Matching powers in a factorization for a sextic potential in two dimensions

(a) A particle in two dimensions has H = −∇² + V with V = 9r⁶/4 + 6r⁴ − 43r²/4 (ħ²/2m = 1). E₀ is its lowest energy with angular momentum ℓ = 3. Choose the factorization so as to cancel as much of V as possible. Does it give E₀ exactly?
(b) As in (a), with V = 9r⁶/4 + 6r⁴ − 19r²/2.

Bounds are rounded outwards (lower ones down, upper ones up). Gaps and percentages come from the rounded numbers as printed.

(a) Writing ψ = r³e^(3iθ)f(r) makes f a radial function in 8 dimensions, with ∇²f = f″ + 7f′/r and weight r⁷.

For real W(r), integrating ‖f′ + Wf‖² by parts gives H = A†A + U, with A = d/dr + W and U = V + div W − W², where div W = W′ + 7W/r (it is enough to treat f that vanish near r = 0). As A†A ≥ 0, E₀ ≥ inf U, and a number lies under U if the difference can be written with no negative term. Take W = ar³ + br, and cancel the coefficients in U of
  r⁶: 9/4 − a² = 0, take a = 3/2
  r⁴: 6 − 2ab = 6 − 3b = 0, so b = 2

With W = 3r³/2 + 2r,
  div W = 15r² + 16 and W² = 9r⁶/4 + 6r⁴ + 4r²
  U = r²/4 + 16
  U − 16 = r²/4 ≥ 0
so E₀ ≥ 16, though not with equality, as U isn't constant.

It pays to cancel less. For W = 149r³/100 + 203r/100,
  div W = 149r²/10 + 406/25 and W² = 22201r⁶/10000 + 30247r⁴/5000 + 41209r²/10000
  U = 299r⁶/10000 − 247r⁴/5000 + 291r²/10000 + 406/25
  U − 406/25 = 299r⁶/10000 − 247r⁴/5000 + 291r²/10000 = (299/10000)r²(r² − 19/23)² + r²/115 ≥ 0
so E₀ ≥ 406/25 = 16.24.

Upper bound. The mean energy of any trial state is at least E₀. Take f = φ = r e^(−5r²/2), so that f′/φ = 1/r − 5r. Averaging over the normalized φ², ⟨rⁿ⁺²⟩/⟨rⁿ⟩ = (n + 10)/10, so ⟨1/r²⟩ = 5/4, ⟨r²⟩ = 1, ⟨r⁴⟩ = 6/5 and ⟨r⁶⟩ = 42/25. Then
  kinetic = ⟨25r² − 10 + 1/r²⟩ = 25 − 10 + 5/4 = 65/4
  potential = ⟨9r⁶/4 + 6r⁴ − 43r²/4⟩ = 189/50 + 36/5 − 43/4 = 23/100
and E₀ ≤ 65/4 + 23/100 = 412/25 = 16.48.

So 16.240 ≤ E₀ ≤ 16.480, a gap of 1.2% of the height above the bottom of the well (20.1). Numerically (uncertified) E₀ ≈ 16.2602. On the same scale the lower bounds 16.000 and 16.240 miss it by 1.3% and 0.10%, and the upper by 1.1%.

(b) Take W = ar³ + br, and cancel the coefficients in U of
  r⁶: 9/4 − a² = 0, take a = 3/2
  r⁴: 6 − 2ab = 6 − 3b = 0, so b = 2

With W = 3r³/2 + 2r,
  div W = 15r² + 16 and W² = 9r⁶/4 + 6r⁴ + 4r²
  U = 3r²/2 + 16
  U − 16 = 3r²/2 ≥ 0
so E₀ ≥ 16, though not with equality, as U isn't constant.

It pays to cancel less. For W = 29r³/20 + 219r/100,
  div W = 29r²/2 + 438/25 and W² = 841r⁶/400 + 6351r⁴/1000 + 47961r²/10000
  U = 59r⁶/400 − 351r⁴/1000 + 2039r²/10000 + 438/25
  U − 1751/100 = (59/400)r²(r² − 6/5)² + (3/1000)(r² − 17/12)² + 191/48000 ≥ 0
so E₀ ≥ 1751/100 = 17.51.

Upper bound. The state f = e^(−ar²/2) has ⟨rⁿ⁺²⟩/⟨rⁿ⟩ = (n + 8)/(2a), and kinetic energy 4a. So ⟨H⟩ = 4a + 270/a³ + 120/a² − 38/a, which has a minimum near a = 4.12, and a = 4 gives E₀ ≤ 16 + 135/32 + 15/2 − 19/2 = 583/32 < 18.22.

So 17.51 ≤ E₀ ≤ 18.22, a gap of 3.4% of the height above the bottom of the well (20.6). Numerically (uncertified) E₀ ≈ 17.545. On the same scale the lower bounds 16.00 and 17.51 miss it by 7.5% and 0.17%, and the upper by 3.3%.